Moment hierarchy for the spin-1/2 Heisenberg model on a six-coordinated tetragonal net, J = (−0.2, 1)

Spins 1/2 sit on an infinite six-coordinated tetragonal net. Its 3D cell has two sites (A1, A2), and A1(0,0,1) is A1 shifted by (0,0,1) cells. Each cell's six bonds form two symmetry classes:
class 1, J₁ = −0.2: A1–A1(0,0,1), A2–A2(0,0,1) (making chains)
class 2, J₂ = 1: A1–A2, A1–A2(−1,1,0), A1–A2(−1,0,−1), A1–A2(0,1,−1) (making separate nets)
H = Σ J Sᵢ·Sⱼ counts each bond once, with ħ = 1. Bound the ground-state energy per site, e.

Bounds and proved ranges are rounded outwards (lower ends down, upper ends up), and a tiny safety margin can shift even round values. Gaps and percentages come from the printed numbers.

Let c₁, c₂ be the means of ⟨S·S⟩ over each class. Then e = −0.2 c₁ + 2c₂. Adding angular momenta shows −c₁ ≥ −1/4 on a bond and 4c₂ ≥ −3/2 on a four-arm star (A1, A2, A2(−1,1,0), A2(−1,0,−1), A2(0,1,−1)). Multiplying by 0.2 and 0.5 and summing gives e ≥ −0.8000.

Any state bounds e from above. These repeat a unit along the given cell vectors, perhaps with commuting or disjoint gates on top, so that interval arithmetic can evaluate them on the infinite lattice.
optimized unit | repeated by | e ≤
two unentangled spins | (1,0,0) (0,1,0) (0,0,1) | −0.55 + 10⁻⁶
two spins with 6 commuting gates exp(−iθSᶻSᶻ), one a bond, in local axes | (1,0,0) (0,1,0) (0,0,1) | −0.6775
one 14-site cluster | (1,1,−2) (1,0,2) (1,−1,−1) | −0.6356
one 14-site cluster joined by three 4-site and one 2-site gate | (1,1,−2) (1,0,2) (1,−1,−1) | −0.6814

The matrix ⟨P†Q⟩ over any list of operators is positive semidefinite in every state. A ground state averaged over symmetries keeps its energy, so entries can be equated under translations and 16 point operations, and many vanish or coincide by spin symmetries and time reversal. Optimizing over the remaining entries, or moments, is a semidefinite program, whose dual certificate is verified in interval arithmetic. The list is centred on A1, with 1 included, and reach is the sum of an operator's sites' distances from the centre, in bonds. For example, with A1, A1(0,0,1), A2 as sites 0 to 2, the matrix's real part, summed over components, includes
P \ Q | S₀ | S₁ | S₂ | iS₀×S₁ | iS₀×S₂
S₀ | 3/4 | c₁ | c₂ | −c₁ | −c₂
S₁ | c₁ | 3/4 | ⟨S₁·S₂⟩ | c₁ | 0
S₂ | c₂ | ⟨S₁·S₂⟩ | 3/4 | 0 | c₂
iS₀×S₁ | −c₁ | c₁ | 0 | 3/8 − (1/2)c₁ | (1/2)⟨S₁·S₂⟩
iS₀×S₂ | −c₂ | 0 | c₂ | (1/2)⟨S₁·S₂⟩ | 3/8 − (1/2)c₂

rung | operators added (how many) | moments | e ≥ | relative gap to −0.6814 | uncertified c₁, c₂ | seconds
1 | Sᵢ to reach 1 (7) | 7 | −1.6501 | 142% | 0.75, −0.75 | <0.1
2 | Sᵢ to reach 3 (79) | 77 | −1.6501 | 142% | 0.75, −0.75 | <0.1
3 | Sᵢ·Sⱼ on bonds to reach 5 (138) | 322 | −1.0079 | 48% | 0.21, −0.48 | 0.3
4 | Sᵢ×Sⱼ on bonds to reach 3 (36) | 443 | −0.7344 | 7.8% | 0.19, −0.35 | 0.6
5 | rank-2 SᵢSⱼ on bonds to reach 3 (36) | 443 | −0.7344 | 7.8% | 0.19, −0.35 | 0.7
6 | products of spins two steps apart to reach 2 (111) | 1133 | −0.7175 | 5.3% | 0.18, −0.34 | 2
7 | three-spin products to reach 2 (60) | 1270 | −0.7159 | 5.1% | 0.18, −0.34 | 3
8 | Sᵢ to reach 4 (169); Sᵢ×Sⱼ on bonds to reach 5 (138); rank-2 SᵢSⱼ on bonds to reach 5 (138); three-spin products to reach 4 (212) | 4015 | −0.7080 | 3.9% | 0.17, −0.34 | 38
Rank 2 is the symmetric traceless part of the tensor product, and pairs two steps apart get all three products. Three-spin products live on connected triples, as Sᵢ(Sⱼ·Sₖ) and Sᵢ·(Sⱼ×Sₖ). The levels of a four-arm star require 4c₂ ≥ −1.5, but rungs 1, 2 and 3 have −3.00, −3.00 and −1.92. Rung 4 has −1.40.

Starting from rung 7's −0.7159, each group of operators is either dropped or extended by one shell, and the extensions' gains were used to choose rung 8:
operators | e ≥ if dropped | next reach (how many) | moments | e ≥ if extended
Sᵢ | −0.7383 | 4 (169) | 1936 | −0.7132
Sᵢ·Sⱼ on bonds | −0.7168 | 7 (336) | 2096 | −0.7158
Sᵢ×Sⱼ on bonds | −0.7322 | 5 (138) | 2165 | −0.7129
rank-2 SᵢSⱼ on bonds | −0.7160 | 5 (138) | 2165 | −0.7159
products of spins two steps apart | −0.7310 | not run | – | –
three-spin products | −0.7175 | 3 (180) | 1636 | −0.7143
Dropping Sᵢ costs most, 0.0224 or 65% of that rung's gap. Of the extensions that were run, that of Sᵢ×Sⱼ on bonds gains most, 0.003 or 8.7% of that rung's gap. Adding Sᵢ·Sⱼ on bonds gained 0.6422 at first, but only 0.0009 of that is lost by dropping them now.

Rung 8 raises the −0.8000 worked out above to −0.7080, with a separate certificate that isn't printed. So −0.7080 ≤ e ≤ −0.6814, which is 0.1314 to 0.1580 below the unentangled state's −0.55. Quantum Monte Carlo on 864 sites at temperature 1/40 gives an uncertified −0.6900 ± 0.0001, 68% of the way from the lower bound to the upper. Minimizing and maximizing a mean under rung 7 and e ≤ −0.6814 bounds it too.
symmetry-averaged mean | rung 8, uncertified | best trial state | proved range
c₁ | 0.172 | 0.185 | −0.037 to 0.239
c₂ | −0.337 | −0.322 | −0.345 to −0.316
S·S on A1–A2(−1,0,0) (2 steps) | −0.175 | not run | −0.275 to 0.050
S·S on A1–A2(0,0,1) (2 steps) | −0.174 | not run | −0.276 to 0.051
S·S on A1–A1(1,0,0) (3 steps) | 0.173 | not run | ≥ −0.069
S·S on A1–A2(−1,0,1) (3 steps) | −0.194 | not run | −0.290 to −0.023
S·S on A1–A2(1,0,0) (4 steps) | −0.174 | not run | not run

At other values of the spin S, rung 7 and a state with commuting gates, its repeating unit and angles chosen afresh for each row, give these bounds, beside the rung's uncertified means, all divided by S²:
S | e/S² ≥ | e/S² ≤ | relative gap | c₁ | c₂ | S·S on A1–A2(−1,0,0)
1 | −2.5075 | −2.4412 | 2.7% | 0.87 | −1.17 | −0.88
3/2 | −2.3994 | −2.3577 | 1.8% | 0.91 | −1.11 | −0.92
2 | −2.3474 | −2.3171 | 1.3% | 0.93 | −1.08 | −0.94
5/2 | −2.3169 | −2.2931 | 1.0% | 0.95 | −1.06 | −0.95
3 | −2.2968 | −2.2773 | 0.86% | 0.96 | −1.05 | −0.96